Choosing operators to bound an electron attachment energy: 4 electrons in 4 orbitals of cyclopropanol with its C2–C4 bond stretched to 2.30 Å

Cyclopropanol (C₃H₆O, SMILES OC1CC1, with its heavy atoms numbered from the left), with its C2–C4 bond stretched from 1.49 to 2.30 Å. Bond lengths in Å: C4–H10 1.08. We keep 4 electrons in 4 localized RHF/cc-pVDZ orbitals, and freeze the other 28. Filled in the mean field: 1 = σ(C4–H10), 2 = p(C2) + sp(C4). Empty: 3 = σ*(C2–C4), 4 = σ*(C4–H10).

Let a_p and b_p remove an up and a down electron from orbital p, and E_pq = a_p†a_q + b_p†b_q. Then H = Σ h_pq E_pq + ½ Σ (pq|rs) (E_pq E_rs − δ_qr E_ps) is defined by these rounded integrals, with h_pq = h_qp and (pq|rs) = (qp|rs) = (rs|pq). Any others are set to zero. That can drop small repulsion integrals. With that and the rounding, this H is only a model of the active space. Energies are in millihartree.
h11 = −2102, h22 = −1513, h33 = −967, h44 = −1202, h12 = −81, h13 = 14, h14 = −143, h23 = −236, h24 = −36, h34 = −12
(11|11) = 700, (11|22) = 383, (11|33) = 293, (11|44) = 640, (22|22) = 433, (22|33) = 355, (22|44) = 386, (33|33) = 474, (33|44) = 291, (44|44) = 640
(12|12) = 23, (13|13) = 11, (14|14) = 152, (23|23) = 100, (24|24) = 18, (34|34) = 9
(11|12) = 14, (11|13) = −11, (11|14) = 5, (11|23) = 93, (11|24) = 21, (22|12) = 15, (22|13) = 6, (22|14) = 77, (22|23) = 64, (22|24) = 3, (22|34) = 3, (33|12) = −4, (33|13) = −3, (33|14) = 46, (33|23) = −65, (33|24) = −2, (33|34) = −3, (44|12) = 11, (44|13) = −9, (44|14) = −2, (44|23) = 95, (44|24) = 15
(12|13) = 14, (12|14) = 8, (12|23) = 14, (12|24) = 16, (12|34) = 10, (13|23) = 5, (13|24) = 9, (13|34) = 8, (14|23) = 33, (14|24) = −2, (14|34) = −4, (23|24) = 6, (23|34) = 4, (24|34) = 10

Let E₁ be the lowest energy of this finite-basis H for 4 electrons with total spin 0 (sector 1), and E₂ that for 5 electrons with total spin 1/2 (sector 2), in the same orbitals. To bound E₂ − E₁ we need both energies from both sides. ⟨H⟩ is linear in the moments γ_pq = ⟨E_pq⟩ and Γ(pq|rs) = ⟨E_pq E_rs⟩ − δ_qr γ_ps, the spin-free one- and two-electron reduced density matrices (RDMs). As H is real, we can take the state to be real, with γ_pq = γ_qp and Γ(pq|rs) = Γ(rs|pq) = Γ(qp|sr). Minimizing ⟨H⟩ over all values of the moments that meet a chosen set of necessary conditions is a semidefinite program, and gives a lower bound (the variational 2-RDM method, or bootstrap).

Our operators are the excitations E_pq, the triplet excitations M_pq = √6 b_p†a_q, the singlet pairs S_pq = b_q a_p + b_p a_q, the triplet pairs T_pq = √6 a_q a_p, the hole pairs S† and T†, and c_p = √2 a_p and c†. The square roots only clear fractions. Averaging a state over all directions of its spin leaves γ and Γ unchanged, so we always do so, for trial states too. Then γ and Γ determine the averages of our operators' products. Normal ordering gives
⟨E_pq†E_rs⟩ = δ_pr γ_qs + Γ(qp|rs)
⟨M_pq†M_rs⟩ = 3δ_pr γ_qs − Γ(qp|rs) − 2Γ(qs|rp)
⟨S_pq†S_rs⟩ = Γ(pr|qs) + Γ(ps|qr)
⟨T_pq†T_rs⟩ = Γ(pr|qs) − Γ(ps|qr)
For holes, add 2δ_pq w_rs + 2δ_rs w_pq − δ_ps w_rq − δ_rq w_ps to each Γ(pq|rs), where w = δ − γ.

The N-representability conditions that we impose are:
- Sum rules, two for the number of electrons and one for the total spin: in sector 1, Σ γ_pp = 4, Σ_r Γ(pq|rr) = 3γ_pq and Σ_r Γ(pr|rq) = 0, and in sector 2, Σ γ_pp = 5, Σ_r Γ(pq|rr) = 4γ_pq and Σ Γ(pq|qp) = −4.
- Box bounds: 0 ≤ γ_pp ≤ 2, 0 ≤ Γ(pp|qq) ≤ 4, and any other γ is within ±1 and Γ within ±2.
- ⟨A†A⟩ ≥ 0 for each single operator A above.
- The square O†O has ⟨O†O⟩ ≥ 0 for every real combination O of the operators in a chosen basis, so that their moment matrix ⟨A†B⟩ is positive semidefinite. It has a block for each type of operator, and the constant 1 counts as type E. Complete blocks give the P (S, T), Q (S†, T†) and G (E, M) conditions.

This H is small enough to diagonalize, so we do that first. To make a trial state for each sector, we take the main kets of its exact lowest state, and optimize and round their amplitudes. Each trial state, which we don't normalize, gives an upper bound. In its kets, pq creates the singlet pair a_p†b_q† + a_q†b_p†, pp creates a_p†b_p†, and a lone p creates a_p†.
ψ₁ = 500|11 22⟩ − 68|11 33⟩ − 42|22 44⟩ − 22|11 23⟩ + 6|12 34⟩ − 6|14 23⟩ + 6|33 44⟩ − 5|11 44⟩ − 3|11 34⟩ − 2|14 33⟩ + 2|23 44⟩
Its energy is U₁ ≈ −4639.928, and its correlation energy, counted from its first ket, is 29. The orbitals hold 1.98, 1.96, 0.04 and 0.02 electrons.

ψ₂ = 500|11 22 3⟩ − 79|11 33 2⟩ − 41|22 44 3⟩ − 24|14 22 3⟩ + 12|11 22 4⟩ + 11|14 33 2⟩ − 7|11 44 3⟩ + 6|22 33 1⟩ + 6|33 44 2⟩ + 5|11 44 2⟩ − 5|13 22 4⟩ + 4|11 24 3⟩ − 2|12 44 3⟩
Its energy is U₂ ≈ −4421.566, and its correlation energy, counted from the determinant of its most occupied natural orbitals, is 14.0. The orbitals hold 1.98, 1.97, 1.02 and 0.02 electrons, each rounded separately. We also solve each sector with complete blocks beforehand, and use those bounds and the exact energies to decide when to stop.

Each sector's gap is its U minus its lower bound, a gain is a rise of that bound, and the window on E₂ − E₁ is the sum of the two gaps. We use one basis for both sectors. We start from 16 operators, and add 12 by a quick search in sector 1 that, after each solve, takes the candidate with the highest estimated gain per operator. That gives this basis:
Complete blocks: S, T
Block E: E14, E23, E32, E41
Block M: M11, M23
Block S†: all but S12†, S23†, S24† and S34†
The bounds are then −4651.92 and −4754.

At each step we look for single operators or groups of up to three that would rule out either sector's minimizer, and shortlist them by cheap estimates that use the trial states. We try each candidate by solving both sectors again, and keep the one that narrows the window most per operator. Those that we show or work through are picked afterwards: the winner, the best for each sector alone, and a sample that favours the better ones. We give each with the lowest eigenvalue that its block would have at each sector's minimizer. It can gain only where that is negative. Choices are made before rounding, and ties or very near ties are broken arbitrarily. Gains, losses and computed bounds follow from the rounded gaps, so a very small gain or loss shows as zero. Moments, matrix entries, weights and other diagnostics are each rounded from unrounded values, so they can disagree in the last digits, or show as zero when small. Numbers are computed in floating point unless they are called proved. Proved bounds are rounded outwards, and their differences come from the printed numbers. By the minimizer we mean the optimal moments, taken near their analytic centre if they aren't unique.

The dual solution is a certificate: it writes ⟨H⟩ as the bound plus nonnegative terms, such as weighted squares. A term's slack is its value in ψ, so the slacks add up to the gap and show where the bound, or ψ, falls short. In a tight certificate, an operator's square can therefore have a large weight only if the operator nearly annihilates ψ. A certificate's split into squares isn't unique, so squares that we quote in different places can come from different splits.

Step 1. The gaps are 11.99 and 332. We try 28 candidates, and show 7.
The minimizer in sector 2 has Γ(12|23) = −1.99 (0.01 in ψ₂; coefficient 28 in ⟨H⟩, counting every term with this moment) and Γ(11|23) = −2 (0.31 in ψ₂; coefficient 186 in ⟨H⟩). For A = M13, B = M22 and C = M12,
⟨A†A⟩ = 3γ33 − 2Γ(11|33) − Γ(13|31) = 0.09
⟨A†B⟩ = −2Γ(12|23) − Γ(13|22) = 3.31, ⟨B†B⟩ = 3γ22 − 3Γ(22|22) = 0.34
⟨A†C⟩ = 3γ23 − 2Γ(11|23) − Γ(12|31) = 1.68, ⟨B†C⟩ = −3Γ(12|22) = −0.89, ⟨C†C⟩ = 3γ22 − 2Γ(11|22) − Γ(12|21) = 0.11
So O = A − 0.9B − 0.6C has ⟨O†O⟩ = −8.5, against 0.10 in ψ₂.
add | eigenvalue in sector 1 | in sector 2 | gain in sector 1 | in sector 2
E13 | −0.0039 | −1.1 | 0.05 | 71
M12, M13, M22 | −0.44 | −4.4 | 0.92 | 193
M13 | 0 | −2.7 | 0.00 | 96
M22 | −0.000002 | −0.65 | 0.00 | 7
M32 | −0.032 | −0.0021 | 0.96 | 0
S12† | −0.31 | −1.4 | 3.96 | 90
S23† | −0.17 | −1.8 | 2.35 | 163
We keep S23†, which puts a singlet pair into p(C2) + sp(C4) and σ*(C2–C4). Since S23† puts an electron into the nearly full p(C2) + sp(C4), it nearly annihilates ψ₂, and its square averages to only 0.0004 there. The new certificate in sector 2 has S23† in the square of S23† − 0.36 S33† − 0.07 S22† + 0.019 S44† + …, with weight 164, and its cross terms with S23† supply 13 of the coefficient 20 of Γ(24|34) in ⟨H⟩.

Step 2. The gaps are 9.64 and 169.3. We try 28 candidates, and show 8.
Sector 2. Terms with most slack, taking at most one from each block: the square of T23 − 0.98 T13 + 0.23 T12 − 0.2 T24 + … with weight 15 has 92; the square of S14 + 0.95 S23 + 0.92 S12 − 0.82 S13 + … with weight 12 has 47.
Sector 2. The off-diagonal moments that lower the minimizer's energy most, relative to ψ₂, are γ12 = 0.82 (0.00 in ψ₂; coefficient −162 in ⟨H⟩), Γ(14|22) = −0.54 (−0.16 in ψ₂; coefficient 154 in ⟨H⟩) and Γ(14|14) = −0.29 (−0.16 in ψ₂; coefficient 152 in ⟨H⟩).
The minimizer in sector 2 has Γ(12|33) = 1.84 (0.01 in ψ₂; coefficient −8 in ⟨H⟩), γ33 = 1.02, Γ(11|33) = 1.97, Γ(13|31) = −1.00, Γ(13|32) = −1.02, Γ(22|33) = 1.99 and Γ(23|32) = −1.00. For O = M13 + M23,
⟨O†O⟩ = [3γ33 − 2Γ(11|33) − Γ(13|31)] + [3γ33 − 2Γ(22|33) − Γ(23|32)] − 2[2Γ(12|33) + Γ(13|32)] = 0.12 + 0.08 − 5.32 = −5.12, against 0.09 in ψ₂.
add | eigenvalue 1 | eigenvalue 2 | gain 1 | gain 2
1 | −0.010 | −0.012 | 0.57 | 0.8
E11 | −0.012 | −0.011 | 0.73 | 0.9
E12 | −0.066 | −0.27 | 3.01 | 5.9
E33 | −0.011 | −0.13 | 0.80 | 11.1
E43 | −0.000016 | −0.055 | 0.00 | 2.3
M13 | −0.0012 | −2.6 | 0.03 | 91.7
S12† | −0.19 | −1.2 | 3.32 | 12.0
S24† | −0.14 | −0.92 | 3.19 | 43.1
We keep M13, which moves an electron from σ*(C2–C4) to σ(C4–H10) and flips its spin. Since M13 puts an electron into the nearly full σ(C4–H10), it nearly annihilates ψ₂, and its square averages to only 0.030 there. The new certificate in sector 2 has M13 in the square of M23 + 0.94 M13 − 0.28 M11, with weight 25.

Step 3. The gaps are 9.61 and 77.6. We try 26 candidates, and show 6.
The minimizer in sector 2 has Γ(12|23) = −1.39 (0.01 in ψ₂; coefficient 28 in ⟨H⟩). For A = S12† and B = S23†,
⟨A†A⟩ = 2 − γ11 − γ22 + Γ(11|22) + Γ(12|21) = 0
⟨A†B⟩ = −γ13 + Γ(12|23) + Γ(13|22) = −1.37, ⟨B†B⟩ = 2 − γ22 − γ33 + Γ(22|33) + Γ(23|32) = 0.00
So O = A + B has ⟨O†O⟩ = −2.7, against less than 0.01 in ψ₂.
add | eigenvalue 1 | eigenvalue 2 | gain 1 | gain 2
E11, E22, E24 | −0.079 | −0.39 | 4.04 | 14.1
E22 | −0.012 | −0.086 | 0.79 | 6.6
M12, M22, M24 | −0.36 | −3.0 | 3.15 | 38.7
M32 | −0.032 | −0.11 | 0.91 | 4.0
S12† | −0.19 | −1.7 | 3.29 | 42.8
T12†, T24† | 0.0012 | −0.27 | 0.00 | 2.5
We keep S12†, which puts a singlet pair into σ(C4–H10) and p(C2) + sp(C4). The new certificate in sector 2 has S12† in the square of S12† + 0.55 S13† + 0.29 S23† + 0.26 S14† + …, with weight 46, and its cross terms with S12† supply 27 of the coefficient 28 of Γ(12|23) in ⟨H⟩.

Step 4. The gaps are 6.32 and 34.8. We try 27 candidates, and show 6.
Sector 2. Terms with most slack: the square of S24 + 0.42 S34 + 0.24 S12 + 0.14 S44 + … with weight 88 has 9; the square of T34 + 0.37 T24 + 0.18 T13 + 0.13 T23 + … with weight 39 has 9; the square of E14 + 0.19 E23 + 0.16 E41 + 0.11 E32 with weight 151 has 2.8.
The minimizer in sector 2 has Γ(14|22) = −0.46 (−0.16 in ψ₂; coefficient 154 in ⟨H⟩). For A = S12† and B = S24†,
⟨A†A⟩ = 2 − γ11 − γ22 + Γ(11|22) + Γ(12|21) = 0.00
⟨A†B⟩ = −γ14 + Γ(12|24) + Γ(14|22) = −0.32, ⟨B†B⟩ = 2 − γ22 − γ44 + Γ(22|44) + Γ(24|42) = 0.07
So O = A + 0.9B has ⟨O†O⟩ = −0.52, against 0.026 in ψ₂.
add | eigenvalue 1 | eigenvalue 2 | gain 1 | gain 2
E22 | −0.0079 | −0.079 | 0.48 | 6.6
E33 | −0.014 | −0.11 | 0.97 | 5.1
M21, M24 | −0.0019 | −0.61 | 0.04 | 15.1
M22 | −0.013 | −0.0029 | 0.27 | 0.1
M44 | −0.0071 | −0.029 | 0.17 | 0.6
S24† | −0.087 | −0.35 | 0.53 | 10.3
We keep S24†, which puts a singlet pair into p(C2) + sp(C4) and σ*(C4–H10). The new certificate in sector 2 has S24† in the square of S14† + 0.91 S24† + 0.29 S12† + 0.13 S23† + …, with weight 71, and its cross terms with S24† supply 37 of the coefficient 154 of Γ(14|22) in ⟨H⟩.

Step 5. The gaps are 5.79 and 24.48. We try 29 candidates, and show 10.
The minimizer in sector 2 has Γ(14|22) = −0.45 (−0.16 in ψ₂; coefficient 154 in ⟨H⟩), Γ(14|14) = −0.27 (−0.16 in ψ₂; coefficient 152 in ⟨H⟩), γ11 = 1.96, γ22 = 1.97, γ44 = 0.051, Γ(14|41) = −0.003 and Γ(22|22) = 1.95. For O = E14 + 0.2 E41 + 0.1 E22,
⟨O†O⟩ = [γ44 + Γ(14|41)] + 0.04[γ11 + Γ(14|41)] + 0.01[γ22 + Γ(22|22)] + 0.4Γ(14|14) + 0.24Γ(14|22) = 0.048 + 0.078 + 0.039 − 0.108 − 0.108 = −0.051, against 0.038 in ψ₂.
add | eigenvalue 1 | eigenvalue 2 | gain 1 | gain 2
E11 | −0.0076 | −0.023 | 0.51 | 1.26
E22 | −0.0079 | −0.075 | 0.50 | 6.81
E22, E24, E33 | −0.016 | −0.41 | 1.73 | 17.20
E33 | −0.013 | −0.049 | 1.01 | 2.68
E42 | −0.00019 | −0.000088 | 0.04 | 0.01
M14, M33 | −0.016 | −0.087 | 0.41 | 2.72
M24 | −0.00028 | −0.21 | 0.00 | 4.66
M33 | −0.0091 | −0.060 | 0.21 | 1.63
M44 | −0.0083 | −0.016 | 0.23 | 0.29
S34† | −0.0065 | −0.079 | 0.41 | 3.73
We keep E22, which counts the electrons in p(C2) + sp(C4).

Step 6. The gaps are 5.29 and 17.67. We try 29 candidates, and show 9.
Sector 1. Terms with most slack: the square of S24 + 0.2 S44 − 0.1 S34 + 0.08 S23 + … with weight 95 has 1.4; the square of T23 − 0.66 T13 − 0.58 T34 − 0.32 T24 + … with weight 28 has 1.2.
The minimizer in sector 2 has Γ(12|41) = 0.15 (−0.01 in ψ₂; coefficient 16 in ⟨H⟩), γ24 = 0.07 (0.01 in ψ₂; coefficient −72 in ⟨H⟩), γ22 = 1.96, γ44 = 0.04, Γ(12|21) = −1.96 and Γ(14|41) = 0.01. For O = E12 − 0.9 E14,
⟨O†O⟩ = [γ22 + Γ(12|21)] + 0.81[γ44 + Γ(14|41)] − 1.8[γ24 + Γ(12|41)] = 0.00 + 0.04 − 0.40 = −0.36, against 0.036 in ψ₂.
add | eigenvalue 1 | eigenvalue 2 | gain 1 | gain 2
1 | −0.011 | −0.057 | 1.20 | 2.08
E11 | −0.017 | −0.10 | 1.38 | 3.31
E12 | −0.00055 | −0.22 | 0.04 | 6.04
E24 | −0.00038 | −0.070 | 0.07 | 2.37
E31 | −0.00041 | −0.000006 | 0.06 | 0.00
E33 | −0.014 | −0.16 | 1.17 | 2.09
M24 | 0.0003 | −0.18 | 0.00 | 4.27
M32, M41 | −0.018 | −0.0088 | 0.68 | 0.16
S34† | −0.0078 | −0.12 | 0.34 | 4.86
We keep E12, which moves an electron from p(C2) + sp(C4) to σ(C4–H10). The new certificate in sector 2 has E12 in the square of E23 − 0.53 E14 + 0.41 E12 − 0.12 E22 + …, with weight 97, and its cross terms with E12 supply −42 of the coefficient −72 of γ24 in ⟨H⟩.

Step 7. The gaps are 5.25 and 11.63. We try 27 candidates, and show 7.
Sector 2. Slack in each block or other part of the certificate, leaving out any that rounds to zero: single operators 0.2, E 1.4, M 0.7, S 5.0, S† 2.1, T 2.2.
Sector 2. Terms with most slack: the square of S34 − 0.13 S33 + 0.11 S12 + 0.09 S23 + … with weight 81 has 3.1; the square of T14 + 0.9 T34 + 0.34 T24 + 0.14 T13 + … with weight 10 has 1.4.
The minimizer in sector 2 has Γ(44|44) = 0.025 (0.014 in ψ₂) and γ11 = 1.969 (1.982 in ψ₂). For A = M44, B = M11 and C = M13,
⟨A†A⟩ = 3γ44 − 3Γ(44|44) = 0.0221
⟨A†B⟩ = −Γ(11|44) − 2Γ(14|41) = −0.0251, ⟨B†B⟩ = 3γ11 − 3Γ(11|11) = 0.0262
⟨A†C⟩ = −Γ(13|44) − 2Γ(14|43) = 0.016, ⟨B†C⟩ = 3γ13 − 3Γ(11|13) = 0.002, ⟨C†C⟩ = 3γ33 − 2Γ(11|33) − Γ(13|31) = 0.09
So O = A + 0.9B − 0.2C has ⟨O†O⟩ = −0.0054, against 0.0032 in ψ₂.
add | eigenvalue 1 | eigenvalue 2 | gain 1 | gain 2
1 | −0.010 | −0.10 | 1.16 | 3.50
E11 | −0.017 | −0.15 | 1.35 | 3.36
E44 | −0.0051 | −0.0032 | 0.21 | 0.38
M21, M24 | 0.0003 | −0.16 | 0.00 | 2.86
M34 | 0.0007 | −0.074 | 0.00 | 0.67
M44 | −0.0040 | −0.013 | 0.05 | 0.29
S34† | −0.0081 | −0.12 | 0.40 | 5.44
We keep S34†, which puts a singlet pair into σ*(C2–C4) and σ*(C4–H10). To see why S24† and S34† go together, note that S24†|11 33 2⟩ = S34†|11 22 3⟩. These kets have amplitudes −79 and 500 in ψ₂, so they cancel in S24† + 0.16 S34†. Its square averages to 0.00054 in ψ₂, against 0.025 for S24† alone. The new certificate in sector 2 has S34† in the square of S24† + 0.53 S12† + 0.4 S33† + 0.25 S34† + …, with weight 59, and its cross terms with S34† supply 16 of the coefficient 18 of Γ(13|24) in ⟨H⟩.

Step 8. The gaps are 4.85 and 6.19. We try 27 candidates, and show 8.
Sector 2. Terms with most slack: the square of M13 + 0.86 M23 − 0.1 M11 with weight 18 has 1.3; the square of S13† + 0.29 S24† + 0.29 S12† + 0.28 S23† + … with weight 80 has 1.0; the square of T14 + 0.96 T24 + 0.27 T34 − 0.08 T12 + … with weight 8.4 has 0.7.
The minimizer in sector 1 has Γ(14|33) = 0.037 (0.005 in ψ₁; coefficient 92 in ⟨H⟩), γ11 = 1.98, γ33 = 0.05, γ44 = 0.020, Γ(14|14) = −0.192, Γ(14|41) = 0.001 and Γ(33|33) = 0.04. For O = E14 − 0.4 E33 + 0.1 E41,
⟨O†O⟩ = [γ44 + Γ(14|41)] + 0.16[γ33 + Γ(33|33)] + 0.01[γ11 + Γ(14|41)] − 0.88Γ(14|33) + 0.2Γ(14|14) = 0.0210 + 0.0144 + 0.0198 − 0.0326 − 0.0384 = −0.0158, against 0.011 in ψ₁.
add | eigenvalue 1 | eigenvalue 2 | gain 1 | gain 2
E11 | −0.017 | −0.13 | 1.28 | 1.36
E33 | −0.014 | −0.25 | 1.11 | 1.79
E43 | −0.0022 | −0.0037 | 0.03 | 0.38
E44 | −0.0047 | −0.00073 | 0.22 | 0.10
M14, M32 | −0.018 | −0.041 | 0.46 | 0.32
M14, M32, M41 | −0.065 | −0.070 | 1.14 | 0.95
M24 | 0.0018 | −0.061 | 0.00 | 0.40
M33 | 0.0003 | −0.042 | 0.00 | 1.82
We keep E33, which counts the electrons in σ*(C2–C4). Note that E33|11 22 3⟩ = 0.5 E22|11 22 3⟩. So this ket of ψ₂ is annihilated by E33 − 0.5 E22. Its square averages to 0.057 in ψ₂, against 1.1 for E33 alone. The new certificate in sector 2 has E33 in the square of E23 − 0.88 E33 + 0.46 E12 + 0.36 E22 + 0.21 E32 + …, with weight 51, and its cross terms with E33 supply −108 of the coefficient −130 of Γ(23|33) in ⟨H⟩.

Step 9. The gaps are 3.74 and 4.40. We try 27 candidates, and show 7.
Sector 1. Slack by part: single operators 0.04, E 0.22, S 1.55, S† 1.24, T 0.69.
The minimizer in sector 1 has Γ(13|24) = −0.12 (0.00 in ψ₁; coefficient 18 in ⟨H⟩). For A = M23, B = M32 and C = M41,
⟨A†A⟩ = 3γ33 − 2Γ(22|33) − Γ(23|32) = 0.114
⟨A†B⟩ = −3Γ(23|23) = 0.806, ⟨B†B⟩ = 3γ22 − 2Γ(22|33) − Γ(23|32) = 5.86
⟨A†C⟩ = −2Γ(13|24) − Γ(14|23) = 0.31, ⟨B†C⟩ = −2Γ(12|34) − Γ(14|32) = 0.02, ⟨C†C⟩ = 3γ11 − 2Γ(11|44) − Γ(14|41) = 5.94
So O = A − 0.14B − 0.05C has ⟨O†O⟩ = −0.013, against 0.0094 in ψ₁.
add | eigenvalue 1 | eigenvalue 2 | gain 1 | gain 2
E11, E34 | −0.0035 | −0.13 | 0.19 | 0.86
E13 | −0.0047 | −0.10 | 0.14 | 0.97
E42 | −0.00047 | −0.000056 | 0.08 | 0.01
M14 | 0.0018 | −0.059 | 0.00 | 0.35
M32, M41 | −0.019 | −0.0034 | 0.75 | 0.05
M33 | −0.013 | −0.014 | 0.11 | 0.48
T23†, T24† | 0 | −0.17 | 0.00 | 0.63
We keep E13, which moves an electron from σ*(C2–C4) to σ(C4–H10).

Step 10. The gaps are 3.60 and 3.43. We try 23 candidates, and show 7.
Sector 2. Terms with most slack: the square of S34 + 0.28 S44 − 0.18 S14 + 0.13 S33 + … with weight 65 has 0.7; the square of S13† + 0.24 S24† + 0.16 S14† − 0.16 S23† + … with weight 72 has 0.6.
Sector 2. Off the diagonal, the energy is lowered most by Γ(14|14) = −0.184 (−0.162 in ψ₂; coefficient 152 in ⟨H⟩), γ12 = 0.014 (0.003 in ψ₂; coefficient −162 in ⟨H⟩) and Γ(23|44) = −0.003 (0.003 in ψ₂; coefficient 190 in ⟨H⟩).
The minimizer in sector 2 has γ12 = 0.014 (0.003 in ψ₂; coefficient −162 in ⟨H⟩) and γ44 = 0.023 (0.019 in ψ₂). For A = T24†, B = T14† and C = T34†,
⟨A†A⟩ = 6 − 3γ22 − 3γ44 + Γ(22|44) − Γ(24|42) = 0.049
⟨A†B⟩ = −3γ12 + Γ(12|44) − Γ(14|42) = −0.039, ⟨B†B⟩ = 6 − 3γ11 − 3γ44 + Γ(11|44) − Γ(14|41) = 0
⟨A†C⟩ = −3γ23 + Γ(23|44) − Γ(24|43) = −0.47, ⟨B†C⟩ = −3γ13 + Γ(13|44) − Γ(14|43) = 0.10, ⟨C†C⟩ = 6 − 3γ33 − 3γ44 + Γ(33|44) − Γ(34|43) = 2.91
So O = A + 0.6B + 0.1C has ⟨O†O⟩ = −0.051, against 0.0086 in ψ₂.
add | eigenvalue 1 | eigenvalue 2 | gain 1 | gain 2
E31 | −0.00012 | −0.00093 | 0.02 | 0.04
E34 | −0.000091 | −0.0082 | 0.01 | 0.08
M14, M32, M41 | −0.063 | −0.0068 | 0.78 | 0.32
M21, M31 | 0.0022 | −0.026 | 0.00 | 0.67
M32 | −0.0048 | 0.015 | 0.02 | 0.00
M32, M41 | −0.016 | 0.0013 | 0.63 | 0.00
T14†, T24†, T34† | 0 | −0.040 | 0.00 | 1.34
We keep T14†, T24† and T34†. The new certificate in sector 2 has T34† in the square of T24† + 0.15 T34† − 0.04 T14†, with weight 77, and its cross terms with T34† supply −71 of the coefficient −472 of γ23 in ⟨H⟩.

Step 11. The gaps are 3.60 and 2.088. We try 26 candidates, and show 9.
Sector 1. Terms with most slack: the square of S24 + 0.43 S34 + 0.15 S14 + 0.05 S13 + … with weight 80 has 1.2; the square of S12† + 0.47 S13† + 0.36 S14† + 0.18 S23† + … with weight 69 has 0.8; the square of T14 − 0.94 T23 − 0.04 T24 + … with weight 87 has 0.36.
Sector 2. Slack by part: single operators 0.17, E 0.61, S 0.64, S† 0.39, T 0.14, T† 0.14.
Sector 2. Terms with most slack: the square of S34 − 0.17 S14 + 0.1 S13 − 0.07 S44 + … with weight 47 has 0.5; the square of E13 + 0.64 E14 − 0.51 E12 + 0.29 E33 + … with weight 36 has 0.39.
The minimizer in sector 2 has Γ(12|31) = −0.144 (−0.153 in ψ₂; coefficient 28 in ⟨H⟩) and Γ(11|23) = 0.298 (0.306 in ψ₂; coefficient 186 in ⟨H⟩). For A = T12† and B = T13†,
⟨A†A⟩ = 6 − 3γ11 − 3γ22 + Γ(11|22) − Γ(12|21) = 0
⟨A†B⟩ = −3γ23 + Γ(11|23) − Γ(12|31) = −0.021, ⟨B†B⟩ = 6 − 3γ11 − 3γ33 + Γ(11|33) − Γ(13|31) = 0.036
So O = A + 0.5B has ⟨O†O⟩ = −0.012, against 0.0025 in ψ₂.
add | eigenvalue 1 | eigenvalue 2 | gain 1 | gain 2
E11 | −0.0023 | −0.0015 | 0.12 | 0.123
E42 | −0.0037 | −0.00048 | 0.18 | 0.023
E43 | −0.0022 | −0.0014 | 0.03 | 0.111
M22 | −0.0094 | 0.014 | 0.20 | 0.000
M32 | −0.0048 | 0.014 | 0.02 | 0.000
M32, M41 | −0.016 | 0.0007 | 0.63 | 0.000
M33 | −0.0076 | −0.0045 | 0.05 | 0.107
T12† | 0 | −0.0030 | 0.00 | 0.176
T12†, T13† | 0 | −0.010 | 0.00 | 0.463
We keep M32 and M41. The new certificate in sector 1 has M41 in the square of M23 − 0.14 M32 − 0.11 M11 − 0.04 M41 + …, with weight 70, and its cross terms with M41 supply 11 of the coefficient 18 of Γ(13|24) in ⟨H⟩.

Step 12. The gaps are 2.969 and 2.088. We try 24 candidates, and show 8.
The minimizer in sector 2 has this moment matrix. For A = M22, B = M11 and C = M32,
⟨A†A⟩ = 3γ22 − 3Γ(22|22) = 0.0711
⟨A†B⟩ = −Γ(11|22) − 2Γ(12|21) = −0.0039, ⟨B†B⟩ = 3γ11 − 3Γ(11|11) = 0.016
⟨A†C⟩ = −3Γ(22|23) = −0.465, ⟨B†C⟩ = −Γ(11|23) − 2Γ(12|31) = −0.010, ⟨C†C⟩ = 3γ22 − 2Γ(22|33) − Γ(23|32) = 2.93
So O = A + 0.3B + 0.16C has ⟨O†O⟩ = −0.0046, against 0.0036 in ψ₂.
add | eigenvalue 1 | eigenvalue 2 | gain 1 | gain 2
1 | −0.00079 | −0.00043 | 0.110 | 0.061
E24, E34 | −0.00091 | −0.011 | 0.082 | 0.085
E34 | −0.000081 | −0.0021 | 0.006 | 0.016
M14 | −0.026 | −0.0048 | 0.145 | 0.109
M22 | −0.0059 | −0.0064 | 0.135 | 0.245
M33 | −0.000068 | −0.010 | 0.003 | 0.240
M44 | −0.00069 | −0.0041 | 0.003 | 0.077
T13† | 0 | −0.0020 | 0.000 | 0.123
We keep M22, which flips the spin in p(C2) + sp(C4). Note that M22|11 33 2⟩ = M32|11 22 3⟩. These kets have amplitudes −79 and 500 in ψ₂, so they cancel in M22 + 0.16 M32. Its square averages to 0.0024 in ψ₂, against 0.076 for M22 alone. The new certificate in sector 2 has M22 in the square of M22 + 0.71 M11 + 0.16 M32 − 0.03 M41 + …, with weight 56, and its cross terms with M22 supply 7.4 of the coefficient 32 of Γ(12|24) in ⟨H⟩.

Step 13. The gaps are 2.834 and 1.843. We try 22 candidates, and show 7.
The minimizer in sector 1 has Γ(14|14) = −0.178 (−0.167 in ψ₁; coefficient 152 in ⟨H⟩) and Γ(14|23) = −0.083 (−0.070 in ψ₁; coefficient 66 in ⟨H⟩). For A = E14, B = E24, C = E41 and D = E32,
⟨A†A⟩ = γ44 + Γ(14|41) = 0.01950
⟨A†B⟩ = Γ(14|42) = 0.00131, ⟨B†B⟩ = γ44 + Γ(24|42) = 0.0104
⟨A†C⟩ = Γ(14|14) = −0.17751, ⟨B†C⟩ = Γ(14|24) = 0.0220, ⟨C†C⟩ = γ11 + Γ(14|41) = 1.982
⟨A†D⟩ = Γ(14|23) = −0.0832, ⟨B†D⟩ = Γ(23|24) = −0.029, ⟨C†D⟩ = Γ(14|32) = 0.019, ⟨D†D⟩ = γ22 + Γ(23|32) = 1.96
So O = A − 0.2B + 0.09C + 0.04D has ⟨O†O⟩ = −0.00022, against 0.00036 in ψ₁.
add | eigenvalue 1 | eigenvalue 2 | gain 1 | gain 2
1 | −0.00080 | −0.00037 | 0.222 | 0.028
E11 | −0.00023 | −0.00043 | 0.045 | 0.063
E24 | −0.0011 | −0.011 | 0.053 | 0.019
E31 | −0.00022 | −0.000017 | 0.042 | 0.001
M14 | −0.018 | −0.0040 | 0.054 | 0.147
M14, M24, M33 | −0.018 | −0.0092 | 0.094 | 0.369
M44 | −0.0013 | −0.0034 | 0.022 | 0.093
We keep the constant.

Step 14. The gaps are 2.612 and 1.815. We try 23 candidates, and show 7.
Sector 2. Off the diagonal, the energy is lowered most by Γ(14|14) = −0.172 (−0.162 in ψ₂; coefficient 152 in ⟨H⟩), Γ(11|23) = 0.300 (0.306 in ψ₂; coefficient 186 in ⟨H⟩), Γ(14|22) = −0.164 (−0.158 in ψ₂; coefficient 154 in ⟨H⟩) and Γ(13|34) = −0.03 (0.03 in ψ₂; coefficient 16 in ⟨H⟩).
The minimizer in sector 2 has γ44 = 0.0216 (0.0192 in ψ₂) and Γ(13|34) = −0.03 (0.03 in ψ₂; coefficient 16 in ⟨H⟩). For A = T24†, B = T13† and C = T34†,
⟨A†A⟩ = 6 − 3γ22 − 3γ44 + Γ(22|44) − Γ(24|42) = 0.0703
⟨A†B⟩ = Γ(12|34) − Γ(14|32) = 0.0225, ⟨B†B⟩ = 6 − 3γ11 − 3γ33 + Γ(11|33) − Γ(13|31) = 0.039
⟨A†C⟩ = −3γ23 + Γ(23|44) − Γ(24|43) = −0.4509, ⟨B†C⟩ = 3γ14 + Γ(13|34) − Γ(14|33) = −0.190, ⟨C†C⟩ = 6 − 3γ33 − 3γ44 + Γ(33|44) − Γ(34|43) = 2.890
So O = A + 0.3B + 0.17C has ⟨O†O⟩ = −0.0019, against 0.00032 in ψ₂.
add | eigenvalue 1 | eigenvalue 2 | gain 1 | gain 2
E11 | −0.000070 | −0.00039 | 0.024 | 0.107
E43 | −0.0086 | −0.00072 | 0.205 | 0.038
E44 | −0.000057 | −0.00040 | 0.024 | 0.107
M12 | −0.0029 | −0.00037 | 0.018 | 0.023
M14 | −0.015 | −0.0044 | 0.115 | 0.172
M14, M24, M31 | −0.015 | −0.0083 | 0.162 | 0.389
T13† | 0 | −0.0019 | 0.000 | 0.103
We keep M14, which moves an electron from σ*(C4–H10) to σ(C4–H10) and flips its spin. Note that M14|22 44 3⟩ = −M41|11 22 3⟩. These kets have amplitudes −41 and 500 in ψ₂, so they cancel in M14 − 0.082 M41. Its square averages to 0.00041 in ψ₂, against 0.040 for M14 alone. The new certificate in sector 2 has M14 in the square of M14 + 0.98 M22 + 0.68 M11 − 0.12 M41 + …, with weight 41, and its cross terms with M14 supply 29 of the coefficient 152 of Γ(14|14) in ⟨H⟩.

Step 15. The gaps are 2.497 and 1.643. We try 23 candidates, and show 7.
Sector 1. Slack by part: single operators 0.06, E 0.24, M 0.37, S 0.70, S† 0.52, T 0.61.
Sector 1. Terms with most slack: the square of S24 + 0.66 S34 + 0.65 S44 + 0.59 S23 + … with weight 19 has 0.39; the square of T23 − 0.28 T14 − 0.09 T13 − 0.06 T24 + … with weight 126 has 0.30; the square of S11† − 0.23 S12† − 0.2 S14† − 0.16 S13† + … with weight 55 has 0.27.
The minimizer in sector 1 has Γ(12|34) = −0.030 (−0.015 in ψ₁; coefficient 20 in ⟨H⟩), γ22 = 1.956, γ33 = 0.044, Γ(12|21) = −1.947 and Γ(34|43) = −0.010. For O = E12 + 0.7 E43,
⟨O†O⟩ = [γ22 + Γ(12|21)] + 0.49[γ33 + Γ(34|43)] + 1.4Γ(12|34) = 0.0090 + 0.0167 − 0.0420 = −0.0163, against 0.015 in ψ₁.
add | eigenvalue 1 | eigenvalue 2 | gain 1 | gain 2
E21, E34 | −0.014 | −0.00091 | 0.596 | 0.007
E31 | −0.00013 | −0.000020 | 0.024 | 0.004
E42 | −0.00052 | −0.00019 | 0.088 | 0.035
E43 | −0.011 | −0.0010 | 0.437 | 0.059
E44 | −0.000071 | −0.00032 | 0.025 | 0.123
M33 | −0.0012 | −0.0077 | 0.055 | 0.171
M34, M43, M44 | −0.0060 | −0.0057 | 0.167 | 0.214
We keep E43, which moves an electron from σ*(C2–C4) to σ*(C4–H10). The new certificate in sector 1 has E43 in the square of E12 + 0.56 E43 + 0.15 E23 + 0.84 + …, with weight 45, and its cross terms with E43 supply 7.5 of the coefficient 8 of Γ(23|34) in ⟨H⟩.

Step 16. The gaps are 2.060 and 1.584. We try 23 candidates, and show 10.
The minimizer in sector 2 has this moment matrix. For A = T12† and B = T34†,
⟨A†A⟩ = 6 − 3γ11 − 3γ22 + Γ(11|22) − Γ(12|21) = 0
⟨A†B⟩ = Γ(13|24) − Γ(14|23) = 0.083, ⟨B†B⟩ = 6 − 3γ33 − 3γ44 + Γ(33|44) − Γ(34|43) = 2.89
So O = A − 0.03B has ⟨O†O⟩ = −0.0024, against 0.00069 in ψ₂.
add | eigenvalue 1 | eigenvalue 2 | gain 1 | gain 2
E21, E34 | −0.0084 | −0.0023 | 0.429 | 0.016
E24 | −0.0028 | −0.0082 | 0.119 | 0.006
E34 | −0.0018 | −0.00056 | 0.092 | 0.002
E42 | −0.0018 | −0.00028 | 0.168 | 0.057
M24 | −0.00014 | −0.0069 | 0.004 | 0.091
M33 | −0.0019 | −0.0066 | 0.075 | 0.151
M33, M44 | −0.0048 | −0.011 | 0.075 | 0.227
M34 | −0.0011 | −0.00045 | 0.032 | 0.007
M42 | −0.0023 | −0.0022 | 0.031 | 0.152
T12† | 0 | −0.0028 | 0.000 | 0.109
We keep M33, which flips the spin in σ*(C2–C4). Note that M23|11 33 2⟩ = M33|11 22 3⟩. These kets have amplitudes −79 and 500 in ψ₂, so they cancel in M23 + 0.16 M33. Its square averages to 0.0022 in ψ₂, against 0.076 for M23 alone. The new certificate in sector 2 has M33 in the square of M22 + 0.89 M23 − 0.68 M14 + 0.16 M32 + 0.16 M33 + …, with weight 25, and its cross terms with M33 supply −25 of the coefficient −130 of Γ(23|33) in ⟨H⟩.

Step 17. The gaps are 1.985 and 1.433. We try 23 candidates, and show 7.
Sector 2. Slack by part: single operators 0.17, E 0.27, M 0.22, S 0.23, S† 0.33, T 0.09, T† 0.12.
Sector 2. Terms with most slack: the square of E14 + 0.09 E41 + 0.08 E22 − 0.11 + … with weight 460 has 0.21; the square of S34 − 0.95 S14 + 0.94 S44 + 0.68 S24 + … with weight 9.2 has 0.16; the square of S12† + 0.93 S23† + 0.41 S22† + 0.34 S13† + … with weight 73 has 0.16.
The minimizer in sector 1 has Γ(12|34) = −0.023 (−0.015 in ψ₁; coefficient 20 in ⟨H⟩) and Γ(34|43) = −0.004 (0.001 in ψ₁; coefficient 9 in ⟨H⟩). For A = E34, B = E21 and C = E31,
⟨A†A⟩ = γ44 + Γ(34|43) = 0.0137
⟨A†B⟩ = Γ(12|34) = −0.0233, ⟨B†B⟩ = γ11 + Γ(12|21) = 0.0408
⟨A†C⟩ = γ14 + Γ(13|34) = 0.011, ⟨B†C⟩ = Γ(12|31) = 0.080, ⟨C†C⟩ = γ11 + Γ(13|31) = 1.94
So O = A + 0.6B − 0.03C has ⟨O†O⟩ = −0.0014, against 0.012 in ψ₁.
add | eigenvalue 1 | eigenvalue 2 | gain 1 | gain 2
E21, E31, E34 | −0.0090 | −0.0083 | 0.593 | 0.161
E21, E34 | −0.0082 | −0.0070 | 0.474 | 0.028
E21, E34, E42 | −0.0090 | −0.0072 | 0.587 | 0.049
E44 | −0.00013 | −0.00042 | 0.018 | 0.088
M34 | −0.00052 | −0.0010 | 0.010 | 0.044
M44 | 0 | −0.013 | 0.000 | 0.076
T12† | 0 | −0.0023 | 0.000 | 0.147
We keep E21, E31 and E34.

With 22 operators added, the gaps are 1.392 and 1.272. We stop here to keep the program small. Complete blocks would leave 1.119 and 0.395. This is what each of the earlier choices is now worth:
operators | loss in sector 1 if removed | in sector 2
S23† | 0.099 | 1.518
M13 | 0.016 | 0.023
S12† | 0.092 | 3.67
S24† | 0.003 | 1.043
E22 | 0.382 | 0.024
E12 | 0.281 | 0.243
S34† | 0.120 | 1.424
E33 | 0.381 | 0.011
E13 | 0.057 | 0.098
T14†, T24†, T34† | 0.000 | 0.411
M32, M41 | 1.398 | 0.409
M22 | 0.332 | 0.284
1 | 0.392 | 0.011
M14 | 0.605 | 0.166
E43 | 0.328 | 0.065
M33 | 0.152 | 0.118

The sum-of-squares certificate for the conditions that we chose, rounded to rational numbers and verified in exact arithmetic, proves E₁ ≥ −4641.320. These are some of its main squares:
weight | operator | slack
426 | E14 + 0.09 E23 + 0.09 E41 − 0.11 + … | 0.08
212 | E33 + 0.95 E22 − 0.46 E23 − 1.94 + … | 0.33
77 | S22† + 0.27 S23† + 0.16 S11† + 0.14 S12† + … | 0.03
74 | M14 + 0.14 M11 − 0.12 M33 + 0.09 M23 + … | 0.03

The sum-of-squares certificate for the conditions that we chose, rounded to rational numbers and verified in exact arithmetic, proves E₂ ≥ −4422.839. These are some of its main squares:
weight | operator | slack
447 | E14 − 0.14 E21 + 0.11 E23 − 0.19 + … | 0.22
81 | E21 − 0.46 E13 + 0.44 E34 + 0.2 E23 + … | 0.17
63 | M14 + 0.13 M23 − 0.09 M41 + 0.09 M11 + … | 0.07
50 | M22 + 0.64 M23 + 0.44 M11 + 0.16 M32 + … | 0.14

With the trial states, we have proved −4641.320 ≤ E₁ ≤ −4639.927 and −4422.839 ≤ E₂ ≤ −4421.566, and so 217.088 ≤ E₂ − E₁ ≤ 219.754. In particular, sector 1 is the lower. This holds for this rounded H, and is not a bound for the real molecule. Our earlier diagonalization gave E₂ − E₁ ≈ 218.422.